Ground-state bootstrap of a double well coupled to two harmonic modes

On the whole of ℝ³, with ħ = 1, H = ½(p_x² + p_y² + p_z²) + V and
  V = 0.5(x² − 1)² + (y − x²/2)² + 2(z − x/2)².
Bound the ground energy E₀ on both sides.

Bounds, including derived ones, are rounded outwards (lower ones down, upper ones up). Widths and growth factors come from the printed numbers, and keep two significant digits.

Expanded, V = 0.75x⁴ − x²y − 0.5x² − 2xz + y² + 2z² + 0.5. The ground state is invariant under (x, z) → (−x, −z). The partial derivatives of V are
  V_x = 3x³ − 2xy − x − 2z
  V_y = −x² + 2y
  V_z = −2x + 4z
Stationarity, ⟨[H, O]⟩ = 0, gives
  O = xp_x: ⟨p_x²⟩ = 3⟨x⁴⟩ − 2⟨x²y⟩ − ⟨x²⟩ − 2⟨xz⟩
  O = yp_y: ⟨p_y²⟩ = −⟨x²y⟩ + 2⟨y²⟩
  O = zp_z: ⟨p_z²⟩ = −2⟨xz⟩ + 4⟨z²⟩
  O = p_y: −⟨x²⟩ + 2⟨y⟩ = 0
  O = xp_z − zp_x: −3⟨x³z⟩ + 2⟨xyz⟩ − 2⟨x²⟩ + 5⟨xz⟩ + 2⟨z²⟩ = 0
So E₀ = ⟨ε⟩, with ε = 2.25x⁴ − 2.5x²y − x² − 4xz + 2y² + 4z² + 0.5.

Every state has ⟨O†O⟩ ≥ 0, and the ground state also has ⟨O†[H, O]⟩ ≥ 0, as O cannot lower its energy. For O = ∂_x + W, with a polynomial W, these are ⟨P⟩ ≥ 0 and ⟨N⟩ ≥ 0, where
  P = xV_x + W² − W_x, N = ½V_xx − 2WV_x + 0.5|∇W|², and likewise in the other variables.

From below:
  O = ∂_x + 0.8x − 0.8z: P₁ = 3x⁴ − 2x²y − 0.36x² − 3.28xz + 0.64z² − 0.8
  O = ∂_y + 1.4y − 0.7x²: P₂ = 0.49x⁴ − 2.96x²y + 3.96y² − 1.4
  O = ∂_z − 0.8x + 1.8z: P₃ = 0.64x² − 4.88xz + 7.24z² − 1.8
  ε − 0.5P₁ − 0.5P₂ − 0.5P₃ = 0.505x⁴ − 0.02x²y − 1.14x² + 0.08xz + 0.02y² + 0.06z² + 2.5
This equals 1.8 + Σ vᵀGv, where the positive pivots of G's Gaussian elimination show that it is a sum of squares:
  v = (y, x², 1), G = [0.02, −0.01, 0; −0.01, 0.505, −0.585; 0, −0.585, 0.7], pivots ≈ 0.020, 0.50, 0.016
  v = (z, x), G = [0.06, 0.04; 0.04, 0.03], pivots ≈ 0.060, 0.0033
Hence E₀ ≥ 1.8.

Give weight 1 to x and weight 2 to y, z and each momentum. Both conditions, for all O up to a total weight, and stationarity, for products of two such O, form a semidefinite program in the moments. Its least and greatest ⟨H⟩ bound E₀, and its duals are checked exactly. The width between the bounds is relative to the zero-point energy, E₀ − min V ≈ 2.43.

constraints | free moments | lower | upper | width | seconds
⟨V⟩ with position moments only | 7 | 0 | none | — | 0.02
weight 2, without ⟨O†[H, O]⟩ ≥ 0 | 6 | 1.92 | none | — | 0.02
weight 2 (8 operators) | 6 | 1.92 | 2.71 | 0.33 | 0.05
weight 3 (14 operators) | 15 | 2.410 | 2.57 | 0.066 | 0.07
weight 4 (35 operators) | 33 | 2.427970 | 2.428059 | 3.7×10⁻⁵ | 0.4
weight 5 (56 operators) | 71 | 2.42800104 | 2.4280035 | 1.0×10⁻⁶ | 2
weight 6 (112 operators) | 117 | 2.42800183 | 2.42800184 | 4.1×10⁻⁹ | 16

Trial states give E₀ ≤ 2.61 (Hartree product) and E₀ ≤ 2.42800237 (24 oscillator states a variable). The bootstrap's upper bound passes the first at weight 3.

With constraints left out at weight 4, each bound's distance from the opposite end of the best interval, [2.42800183, 2.42800184], grows by the factor in brackets:

restriction | lower | upper
no O above weight 2 mixes variables | 2.403 (×790) | 2.55 (×2100)
⟨O†O⟩ only without momenta | 2.09 (×11000) | 2.457 (×510)
⟨O†[H, O]⟩ ≥ 0 only to weight 3, stationarity kept | 2.4217 (×200) | 2.57 (×2500)
⟨O†O⟩ only to weight 3 | 2.42739 (×19) | 2.4331 (×89)
no O of weight 4 acts on y | 2.42748 (×16) | 2.4310 (×52)

The same constraints bound other means. The further columns are uncertified.

mean of | certified at weight 4 | a loose optimum at weight 2, without ⟨O†[H, O]⟩ ≥ 0 | Hartree product state
y | [0.26828, 0.26842] | 0.54 | 0.20
x² | [0.53657, 0.53683] | 1.09 | 0.40
y² | [0.45090, 0.45095] | 0.65 | 0.39
z² | [0.33090, 0.33098] | 0.46 | 0.25
x²y² | [0.29746, 0.29763] | not fixed | 0.16
y²z² | [0.15935, 0.15941] | not fixed | 0.098
xz | [0.18861, 0.18875] | 0.45 | 0 within 10⁻⁴
x⁴ | [0.68243, 0.68276] | 1.19 | 0.41
p_x² | [0.69997, 0.70025] | 0.39 | 0.67

The covariance of x² and y² is in [0.05537, 0.05570], so they are correlated. O = x + 0.51z + 0.23xy − 0.11x³ has zero mean, ⟨O[H, O]⟩ ≤ 0.5616 and ⟨O²⟩ ≥ 0.7714, so E₁ − E₀ ≤ 0.729 (diagonalization gives 0.717). The variance of y is at least 0.378, so the dipole sum rule makes its polarizability at least 4 × 0.378² ≥ 0.571.